Ground-state energy of a 2:1:1 mixture of vortices with Z = 1, 3 and 4 in 2 dimensions

Classical vortices of the species P, Q and R, with charges Z = 1, 3 and 4, fill a plane in the proportions 2:1:1. The pair energy is −Z_i Z_j ln r. A rigid background of charge density −1 neutralizes them, so a formula unit takes the area 9. Bound E₀, the infimum of the energy per formula unit P₂QR over all periodic arrangements, with any cell.

Bounds are rounded outwards (lower ones down, upper ones up). Gaps and other differences come from the printed bounds.

Spread each charge over a disc of radius a. That can only lower the repulsions, and the smeared system's field energy is nonnegative. Undoing the self-energy and the change in the background's attraction leaves (Z²/2)(ln a − 1/4) − πZa²/4 per particle (Onsager, Lieb and Narnhofer). With one radius for all, the best area is ΣZ²/ΣZ = 27/9, so a = 0.9772 and E₀ ≥ −10.437 (bounds use the unrounded a). It's better to let each cover just the background that it neutralizes, which gives Z²(½ ln a − 3/8):
species | a | bound per particle | number
P | 0.56419 | −0.661183 | 2
Q | 0.97721 | −3.478765 | 1
R | 1.1284 | −5.033743 | 1
The sum is E₀ ≥ −9.8349.

Neutral crystals can coexist as thick slabs, and their energies add. The table gives Ewald energies per particle. It has the pure crystals and the best compounds tried (overall or for this composition), whose free parameters are tuned within a range.
formula | structure type | if unmixed | change | value, at most
P | triangular | – | – | −0.6605587
Q | triangular | – | – | −3.4731507
R | triangular | – | – | −5.0237619
PR | checkerboard | −2.8421603 | −0.00070 | −2.8428565
PR₂ | double rows (b/a = 3.73) | −3.5693608 | 0.00045 | −3.5689060
P₂Q | double rows (b/a = 2.75) | −1.5980894 | −0.00034 | −1.5984320
P₂R | double rows (b/a = 2.6) | −2.1149598 | −0.00032 | −2.1152796
The lowest combination with the right composition is (1/2) Q + PR + (1/2) P₂Q, with E ≤ −9.81993. Here PR is p4mm with a = 2.236, P at (0, 0), R at (1/2, 1/2). Here P₂Q is c2mm with a = 1.907 and b/a = 2.75, P at (0, 0.289), Q at (0, 0). This state is 0.01497 above the better smearing bound. Overlaps account (from unrounded values) for 1.1% (P–P), 1.6% (P–Q), 10.3% (P–R), 2.4% (Q–Q) and under 0.1% (R–R), and field energy for the rest.

More generally, replace each pair energy by a smooth h_ij(r) that is no larger. If the matrix of Fourier transforms ĥ_ij(k) is positive semidefinite, the sum of h over all pairs and self-pairs is a sum of squares over k, so keeping k = 0 alone gives E₀ ≥ [Σ n_i n_j ∫(h_ij − v_ij)/9 − Σ n_i h_ii(0)]/2, where n = 2, 1, 1 and v_ij is the true pair energy. A semidefinite program takes h_ij as a Gaussian-smoothed pair energy plus a polynomial in r² times a Gaussian, and interval arithmetic verifies it. Its dual is the relaxed optimum, a set of neighbour shells (uncertified, and counted only above 0.02 neighbours) that no crystal need have. The uniform discs aren't among these functions, which is why a low degree can do worse. The table has the nearest shell of the pairs with R. Gaps are relative to ΣZ² = 27, the coupling of a formula unit.
method | R around P | R around Q | R around R | lower bound | gap | seconds (per Gaussian width)
one radius | – | – | – | −10.437 | 2.3% | –
own radii | – | – | – | −9.8349 | 0.055% | –
degree 3 | 0.74 at 1.66 | 1.7 at 2.07 | 4.39 at 2.21 | −9.8947 | 0.28% | 0.7
degree 7 | 1.84 at 1.63 | 0.3 at 2.04 | 3.93 at 2.19 | −9.8314 | 0.042% | 1.2
degree 15 | 1.87 at 1.62 | 2.35 at 2.02 | 1.64 at 2.17 | −9.82499 | 0.019% | 2.6
degree 25 | 1.9 at 1.62 | 1.93 at 2.02 | 1.99 at 2.17 | −9.82486 | 0.018% | 5.2
So −9.82486 ≤ E₀ ≤ −9.81993. For comparison, Q has 6 Q around Q at 1.86; PR has 4 P around P at 2.24, 4 R around P at 1.58 and 4 R around R at 2.24; P₂Q has 2 P around P at 1.04, 2 Q around P at 1.46 and 2 Q around Q at 1.91.

Do the species mix? For one species with Z = 1 at density 1, the same method proves an energy ε of at least −0.6605588 per particle. By scaling, a fully separated state, whatever its crystals, has E ≥ Σ n Z²(ε + ¼ ln Z) ≥ −9.81804, and the pure crystals above give E ≤ −9.81803. The combination above is lower, so mixing saves between 0.00189 and 0.00683 per formula unit.